Three-index conditions on a few orbitals: HCAsH with its H1–C–As–H2 dihedral at 150°, (5e, 5o)

The model geometry is planar Cs, with these bond lengths in Å: C–As 1.75; C–H1 1.09; As–H2 1.54. Angles: H1–C–As 139°, H2–As–C 96°. Dihedral: H1–C–As–H2 180°. From there the two halves turn rigidly about C–As, until the dihedral H1–C–As–H2 is 150°. H is the Coulomb Hamiltonian of 5 electrons in the 5 natural orbitals of a doublet CASSCF/cc-pVDZ solution, with 18 inner orbitals kept full. This finite model is defined by its integrals in double precision, and its lower bounds say nothing about the continuum.

Orbitals (main atomic weights):
1: σ(C–As); As 4p 42%, C 2p 30%
2: π(C–As); As 4p 51%, C 2p 47%
3: on C; C 2p 84%, C 2s 8%
4: π*(C–As); C 2p 51%, As 4p 48%
5: σ*(C–As); As 4p 45%, C 2p 20%, C 2s 19%

The determinant Φ with occupations |22100⟩ and unpaired spins up lies at −2273.0824 hartree. E is H's lowest doublet eigenvalue, in millihartree (mEh) from there, and −E will be called the correlation energy. On which orbitals must T1 and T2′ be imposed to mend the DQG lower bound?

Energy bounds are rounded outwards (lower ones down, upper ones up). The gaps and percentages that follow come from the printed numbers.

⟨H⟩ is linear in the one- and two-electron density matrices (the moments), so its minimum under conditions that every state obeys is a lower bound, here certified in interval arithmetic. The minimizing moments are called the optimum. With annihilators a, occupations n = a†a and their total N, ⟨B†B⟩ ≥ 0 for any linear combination B of monomials aa (D), a†a† (Q) or a†a (G). For aaa (T1) or a†aa (T2), the three-electron terms cancel in ⟨B†B + BB†⟩ ≥ 0. T2′ is ⟨B†B + CC†⟩ ≥ 0, where C is of type a†aa and B adds single annihilators to it. With S_z = S = 1/2, the sum rules are ⟨X(N↑ − 3)⟩ = ⟨X(N↓ − 2)⟩ = ⟨XS₊⟩ = 0 for X = 1 or a†a.

Full CI (75 doublet functions) gives a state Ψ with the leading weights |22100⟩ 0.909, |20120⟩ 0.049, |21110⟩ 0.020, |11111⟩ 0.011, |02102⟩ 0.0044, |12101⟩ 0.0014 and occupations 1.974, 1.865, 1.000, 0.135, 0.026. Ψ proves E ≤ −61.8193 and is numerically exact, so a lower bound's gap to that is its own slack. DQG gives E ≥ −64.40 in 0.1 s, a gap of 2.5807 mEh, or 4.2% of the correlation energy.

Restricted to k orbitals, T1 and T2′ are matrices with one row for each operator, or C(2k,3) + 2k C(2k,2) + 2k rows. The DQG optimum, with (uncertified) occupations 1.970, 1.856, 1.000, 0.144, 0.029, violates them by over 10⁻⁵ on 2 of the 10 pairs, 10 of the 10 triples and 5 of the 5 quadruples of orbitals. An eigenvalue is the least value of a condition's mean square over B with coefficients of norm 1. Each line below adds the conditions on one of the most violated sets to DQG, or on all sets of a size at once, as separate matrices.
orbitals | rows | lowest eigenvalue | E ≥ | DQG gap closed
{2,4} | 32 | −0.00078 | −64.39 | 0.4%
{2,5} | 32 | −0.00044 | −64.40 | 0%
{2,4,5} | 116 | −0.0020 | −64.35 | 1.9%
{1,3,5} | 116 | −0.0018 | −64.20 | 7.7%
{1,2,4} | 116 | −0.0015 | −64.36 | 1.5%
{1,2,4,5} | 288 | −0.0056 | −63.590 | 31%
{1,2,3,5} | 288 | −0.0033 | −63.764 | 25%
{2,3,4,5} | 288 | −0.0030 | −64.22 | 7.0%
{1,3,4,5} | 288 | −0.0024 | −63.768 | 24%
all pairs | 320 | – | −64.39 | 0.4%
all triples | 1160 | – | −64.12 | 11%
all quadruples | 1440 | – | −62.959 | 56%

Now grow the best of those quadruples, 1 [σ(C–As)], 2 [π(C–As)], 4 [π*(C–As)] and 5 [σ*(C–As)], by adding each time the orbital that exposes the lowest eigenvalue. The DQG optimum violates T1 on the set. Take B₁ = a₅↑a₂↓a₁↓ and B₂ = a₅↓a₂↑a₁↓ (braces are anticommutators).
rounded mean of | Ψ | DQG
{B₁†, B₁} = n₁↓n₂↓n₅↑ + (1−n₁↓)(1−n₂↓)(1−n₅↑) = 1 − n₁↓ − n₂↓ − n₅↑ + n₁↓n₂↓ + n₁↓n₅↑ + n₂↓n₅↑ | 0.0033 | 0.0025
{B₂†, B₂} = n₁↓n₂↑n₅↓ + (1−n₁↓)(1−n₂↑)(1−n₅↓) | 0.0023 | 0.0008
{B₁†, B₂} = [n₁↓ + (1−n₁↓)]a†₂↓a†₅↑a₅↓a₂↑ = a†₂↓a†₅↑a₅↓a₂↑ | 0.0019 | 0.0023
In the last column the cross term's size exceeds the Cauchy–Schwarz limit √(0.0025×0.0008) = 0.0014. For B = B₁ − B₂, ⟨B†B + BB†⟩ = 0.0025 + 0.0008 − 2×0.0023 = −0.0013, against 0.0018 in Ψ.
The DQG optimum violates T2′ on the set. Take B₁ = a†₁↑a₂↓a₁↓ and B₂ = a†₄↑a₅↓a₁↓.
rounded mean of | Ψ | DQG
{B₁†, B₁} = (1−n₁↑)n₁↓n₂↓ + n₁↑(1−n₁↓)(1−n₂↓) = n₁↑ − n₁↑n₁↓ − n₁↑n₂↓ + n₁↓n₂↓ | 0.0030 | 0.0030
{B₂†, B₂} = n₁↓(1−n₄↑)n₅↓ + (1−n₁↓)n₄↑(1−n₅↓) | 0.0016 | 0.0008
{B₁†, B₂} = [n₁↓ + (1−n₁↓)]a†₂↓a†₄↑a₅↓a₁↑ = a†₂↓a†₄↑a₅↓a₁↑ | 0.0013 | 0.0021
In the last column the cross term's size exceeds the Cauchy–Schwarz limit √(0.0030×0.0008) = 0.0015. For B = B₁ − 2B₂, ⟨B†B + BB†⟩ = 0.0030 + 4×0.0008 − 4×0.0021 = −0.0022, against 0.0042 in Ψ. With 288 rows on {1,2,4,5} (0.3 s), E ≥ −63.590: 31% of the DQG gap is closed.

Orbital 3 [on C] comes last. The previous optimum violates T1 on the enlarged set. Take B₁ = a₅↑a₃↑a₁↓ and B₂ = a₅↑a₁↓a₁↑.
rounded mean of | Ψ | optimum
{B₁†, B₁} = n₁↓n₃↑n₅↑ + (1−n₁↓)(1−n₃↑)(1−n₅↑) = 1 − n₁↓ − n₃↑ − n₅↑ + n₁↓n₃↑ + n₁↓n₅↑ + n₃↑n₅↑ | 0.0056 | 0.0056
{B₂†, B₂} = n₁↑n₁↓n₅↑ + (1−n₁↑)(1−n₁↓)(1−n₅↑) | 0.0015 | 0.0011
{B₁†, B₂} = −[n₁↓n₅↑ − (1−n₁↓)(1−n₅↑)]a†₃↑a₁↑ = (1 − n₁↓ − n₅↑)a†₃↑a₁↑ | −0.0021 | −0.0035
In the last column the cross term's size exceeds the Cauchy–Schwarz limit √(0.0056×0.0011) = 0.0025. For B = B₁ + 2B₂, ⟨B†B + BB†⟩ = 0.0056 + 4×0.0011 − 4×0.0035 = −0.0040, against 0.0032 in Ψ.
The previous optimum violates T2′ on the enlarged set. Take B₁ = a†₃↓a₃↑a₂↑, B₂ = a†₅↓a₃↑a₂↑, B₃ = a†₁↓a₅↑a₂↑ and B₄ = a†₁↓a₄↑a₃↑.
rounded mean of | Ψ | optimum
{B₁†, B₁} = n₂↑n₃↑(1−n₃↓) + (1−n₂↑)(1−n₃↑)n₃↓ = n₃↓ + n₂↑n₃↑ − n₂↑n₃↓ − n₃↑n₃↓ | 0.92274 | 0.92052
{B₂†, B₂} = n₂↑n₃↑(1−n₅↓) + (1−n₂↑)(1−n₃↑)n₅↓ | 0.91665 | 0.91396
{B₃†, B₃} = (1−n₁↓)n₂↑n₅↑ + n₁↓(1−n₂↑)(1−n₅↑) | 0.05878 | 0.06064
{B₄†, B₄} = (1−n₁↓)n₃↑n₄↑ + n₁↓(1−n₃↑)(1−n₄↑) | 0.00631 | 0.00602
{B₁†, B₂} = −[n₂↑n₃↑ − (1−n₂↑)(1−n₃↑)]a†₅↓a₃↓ = (1 − n₂↑ − n₃↑)a†₅↓a₃↓ | 0.00135 | 0.00131
{B₁†, B₃} = −[n₂↑ + (1−n₂↑)]a†₁↓a†₃↑a₅↑a₃↓ = −a†₁↓a†₃↑a₅↑a₃↓ | −0.03118 | −0.03619
{B₁†, B₄} = [n₃↑ + (1−n₃↑)]a†₁↓a†₂↑a₄↑a₃↓ = a†₁↓a†₂↑a₄↑a₃↓ | 0.02405 | 0.03204
{B₂†, B₃} = [n₂↑ + (1−n₂↑)]a†₁↓a†₃↑a₅↓a₅↑ = a†₁↓a†₃↑a₅↓a₅↑ | −0.01804 | −0.01646
{B₂†, B₄} = −[n₃↑ + (1−n₃↑)]a†₁↓a†₂↑a₅↓a₄↑ = −a†₁↓a†₂↑a₅↓a₄↑ | −0.06239 | −0.06375
{B₃†, B₄} = [(1−n₁↓) + n₁↓]a†₂↑a†₅↑a₄↑a₃↑ = a†₂↑a†₅↑a₄↑a₃↑ | 0.00466 | 0.00660
For B = B₁ − 2B₂ + 3B₃ − 26B₄, the last column gives ⟨B†B + BB†⟩ = 0.92052 + 4×0.91396 + 9×0.06064 + 676×0.00602 − 4×0.00131 − 6×0.03619 − 52×0.03204 + 12×0.01646 − 104×0.06375 − 156×0.00660 = −0.15890, against 0.94180 in Ψ. With 580 rows on {1,2,3,4,5} (1.2 s), E ≥ −61.8827: 98% of the DQG gap is closed, and 0.0634 mEh (0.10% of the correlation energy) is left.

Leaving one orbital out loses part of the full gain, from DQG to T1 and T2′ on all orbitals:
orbital | occupation in Ψ | E ≥ | share of the full gain lost
1 [σ(C–As)] | 1.974 | −64.22 | 93%
2 [π(C–As)] | 1.865 | −63.768 | 75%
3 [on C] | 1.000 | −63.590 | 68%
4 [π*(C–As)] | 0.135 | −63.764 | 75%
5 [σ*(C–As)] | 0.026 | −64.19 | 92%